Moment hierarchy for the spin-1/2 anisotropic XY model on the triangle-decorated face-centred cubic lattice, J = (1, 1), η = −0.5

Spins 1/2 with Pauli matrices X, Y, Z sit on the infinite face-centred cubic lattice with an extra site joined to both ends of every bond. Its 3D cell has seven sites (A, B1 to B6), and A(1,0,0) is A shifted by (1,0,0) cells. Each cell's 18 bonds form two symmetry classes:
class 1, J₁ = 1: A–A(1,0,0), A–A(0,1,0), A–A(0,0,1), A–A(1,−1,0), A–A(1,0,1), A–A(0,1,1) (original bonds, making a connected net)
class 2, J₂ = 1: A–B1, A–B1(0,−1,−1), A–B2, A–B2(0,−1,0), A–B3, A–B3(−1,0,−1), A–B4, A–B4(−1,1,0), A–B5, A–B5(0,0,1), A–B6, A–B6(1,0,0) (making a connected net)
H = Σ J (XᵢXⱼ + η YᵢYⱼ) counts each bond once, with η = −0.5. Bound the ground-state energy per site, e.

Bounds and proved ranges are rounded outwards (lower ends down, upper ends up). Gaps and percentages come from the printed numbers.

Let x₁, x₂ be the means of ⟨XX⟩ over each class and y₁, y₂ those of ⟨YY⟩ over each class. Then e = (6/7)x₁ + (12/7)x₂ − (3/7)y₁ − (6/7)y₂. Squares give a first bound. Products are symmetrized, so that anticommuting strings cancel, and a string outside H is bounded by ±1.
Call A site 0 and A(1,0,0), A(−1,0,0), A(0,1,0), A(0,−1,0), A(0,0,1), A(0,0,−1), A(1,−1,0), A(−1,1,0), A(1,0,1), A(−1,0,−1), A(0,1,1), A(0,−1,−1), B1, B2, B3, B4, B5, B6, B2(0,−1,0), B5(0,0,1), B6(1,0,0), B1(0,−1,−1), B3(−1,0,−1), B4(−1,1,0) sites 1 to 24, with T₁ = X₀X₁+X₀X₂+X₀X₃+X₀X₄+X₀X₅+X₀X₆+X₀X₇+X₀X₈+X₀X₉+X₀X₁₀+X₀X₁₁+X₀X₁₂, T₂ = X₀X₁₃+X₀X₁₄+X₀X₁₅+X₀X₁₆+X₀X₁₇+X₀X₁₈+X₀X₁₉+X₀X₂₀+X₀X₂₁+X₀X₂₂+X₀X₂₃+X₀X₂₄, T₃ = Y₀Y₁+Y₀Y₂+Y₀Y₃+Y₀Y₄+Y₀Y₅+Y₀Y₆+Y₀Y₇+Y₀Y₈+Y₀Y₉+Y₀Y₁₀+Y₀Y₁₁+Y₀Y₁₂ and T₄ = Y₀Y₁₃+Y₀Y₁₄+Y₀Y₁₅+Y₀Y₁₆+Y₀Y₁₇+Y₀Y₁₈+Y₀Y₁₉+Y₀Y₂₀+Y₀Y₂₁+Y₀Y₂₂+Y₀Y₂₃+Y₀Y₂₄. For V = −22.3 − 0.4 T₁ − 0.7 T₂ + 0.6 T₃ + T₄,
  0 ≤ V² = 497.29 + 17.84 T₁ + 31.22 T₂ − 26.76 T₃ − 44.6 T₄ + 0.16 T₁² + 0.56 T₁T₂ − 0.48 T₁T₃ − 0.8 T₁T₄ + 0.49 T₂² − 0.84 T₂T₃ − 1.4 T₂T₄ + 0.36 T₃² + 1.2 T₃T₄ + T₄².
On average T₁ = 12x₁, T₂ = 12x₂, T₃ = 12y₁, T₄ = 12y₂, T₁² ≤ 96 + 48x₁, T₁T₂ ≤ 132 + 12x₂, T₁T₃ ≥ −12, T₁T₄ = 0, T₂² ≤ 144, T₂T₃ = 0, T₂T₄ ≥ −12, T₃² ≤ 96 + 48y₁, T₃T₄ ≤ 132 + 12y₂ and T₄² ≤ 144, so 221.76 x₁ + 381.36 x₂ − 303.84 y₁ − 520.8 y₂ ≥ −1016.65.
Call B1 site 0 and A, A(0,1,1) sites 1 to 2, with T₁ = X₀X₁+X₀X₂ and T₂ = Y₀Y₁+Y₀Y₂. For V = 1.1 + T₁,
  0 ≤ V² = 1.21 + 2.2 T₁ + T₁².
On average T₁ = 2x₂ and T₁² = 2 + 2x₁, so 2x₁ + 4.4 x₂ ≥ −3.21.
Multiplying by 0.001411 and 0.2674 and adding gives e ≥ −2.29285 + R, with the remainder R = 0.00944 x₁ − 0.00038 x₂ + 0.00015 y₁ − 0.1223 y₂ (rounded away from zero). Since x₁ ≥ −1, x₂ ≤ 1, y₁ ≥ −1 and y₂ ≤ 1, R ≥ −0.13227. So e ≥ −2.4252.

Any state bounds e from above. These repeat a unit along the given cell vectors, perhaps with commuting or disjoint gates on top, so that interval arithmetic can evaluate them on the infinite lattice.
optimized unit | repeated by | e ≤
seven unentangled spins | (1,0,0) (0,1,0) (0,0,1) | −1.2857
seven spins with 18 commuting gates exp(−iθSᶻSᶻ), one a bond, in local axes | (1,0,0) (0,1,0) (0,0,1) | −1.3671
one 14-site cluster | (1,0,0) (1,−1,1) (0,1,1) | −1.3311
one 14-site cluster joined by two 4-site gates | (1,0,0) (1,−1,1) (0,1,1) | −1.3581

The matrix ⟨P†Q⟩ over any list of operators is positive semidefinite in every state. A ground state averaged over symmetries keeps its energy, so entries can be equated under translations and 48 point operations, and many vanish or coincide by spin symmetries and time reversal. Optimizing over the remaining entries, or moments, is a semidefinite program, whose dual certificate is verified in interval arithmetic. Lists are centred on A and B1, with 1 included, and reach is the sum of an operator's sites' distances from the centre, in bonds. For example, with A, A(1,0,0), B1, A(−1,0,0) as sites 0 to 3, the matrix's real part includes
P \ Q | X₀ | X₁ | X₂ | iZ₀Y₂ | iZ₀Y₃
X₀ | 1 | x₁ | x₂ | y₂ | y₁
X₁ | x₁ | 1 | ⟨X₁X₂⟩ | 0 | 0
X₂ | x₂ | ⟨X₁X₂⟩ | 1 | −⟨Z₀Z₂⟩ | 0
iZ₀Y₂ | y₂ | 0 | −⟨Z₀Z₂⟩ | 1 | ⟨Y₂Y₃⟩
iZ₀Y₃ | y₁ | 0 | 0 | ⟨Y₂Y₃⟩ | 1

rung | operators added (how many at each centre) | moments | e ≥ | relative gap to −1.3671 | uncertified x₁, x₂, y₁, y₂ | seconds
1 | X, Y, Z to reach 1 (75+9); H's own bond strings to reach 1 (48+4) | 39 | −1.8348 | 34% | −0.24, −0.39, 0.73, 0.75 | <0.1
2 | X, Y, Z to reach 2 (525+129); H's own bond strings to reach 2 (120+6) | 458 | −1.7012 | 24% | −0.16, −0.30, 0.80, 0.83 | 2
3 | other Pauli strings on bonds to reach 1 (168+14) | 500 | −1.4313 | 4.7% | −0.11, −0.23, 0.69, 0.76 | 3
4 | other Pauli strings on bonds to reach 2 (420+21) | 948 | −1.4270 | 4.4% | −0.10, −0.22, 0.70, 0.77 | 5

Starting from rung 3's −1.4313, each group of operators is either dropped or extended by one shell:
operators | e ≥ if dropped | next reach (how many) | moments | e ≥ if extended
X, Y, Z | −1.5121 | not run | – | –
H's own bond strings | −1.4512 | not run | – | –
other Pauli strings on bonds | −1.7012 | 2 (420+21) | 948 | −1.4270
Dropping other Pauli strings on bonds costs most, 0.2699 or 420% of that rung's gap.

Rung 4 raises the −2.4252 worked out above to −1.4270, with a separate certificate that isn't printed. So −1.4270 ≤ e ≤ −1.3671, which is 0.0814 to 0.1413 below the unentangled state's −1.2857. Minimizing and maximizing a mean under rung 3 and e ≤ −1.3671 bounds it too.
symmetry-averaged mean | rung 4, uncertified | best trial state | proved range
x₁ | −0.095 | −0.027 | −0.222 to 0.161
x₂ | −0.222 | −0.077 | −0.459 to −0.048
y₁ | 0.704 | 0.915 | not run
y₂ | 0.774 | 0.956 | 0.453 to 0.981
XX on A–B1(0,−1,0) (2 steps) | 0.127 | not run | −0.316 to 0.370
XX on A–B1(1,0,0) (2 steps) | −0.003 | not run | −0.409 to 0.407

At other values of η, rung 3 and a state with commuting gates, its repeating unit and angles chosen afresh for each row, give these bounds, beside the rung's uncertified means:
η | e ≥ | e ≤ | relative gap | x₁ | x₂ | y₁ | y₂ | XX on A–B1(0,−1,0)
−1.1 | −2.8728 | −2.8675 | 0.18% | −0.02 | −0.05 | 0.98 | 0.99 | 0.01
−0.9 | −2.3705 | −2.3614 | 0.39% | −0.03 | −0.06 | 0.96 | 0.98 | 0.01
−0.7 | −1.8787 | −1.8597 | 1.0% | −0.04 | −0.09 | 0.92 | 0.95 | 0.03
−0.3 | −1.1431 | −1.0052 | 14% | −0.18 | −0.38 | 0.39 | 0.48 | 0.31
−0.1 | −0.9415 | −0.8752 | 7.6% | −0.18 | −0.41 | 0.28 | 0.38 | 0.31
0.3 | −1.0384 | −0.9174 | 13% | −0.16 | −0.41 | −0.10 | −0.32 | 0.30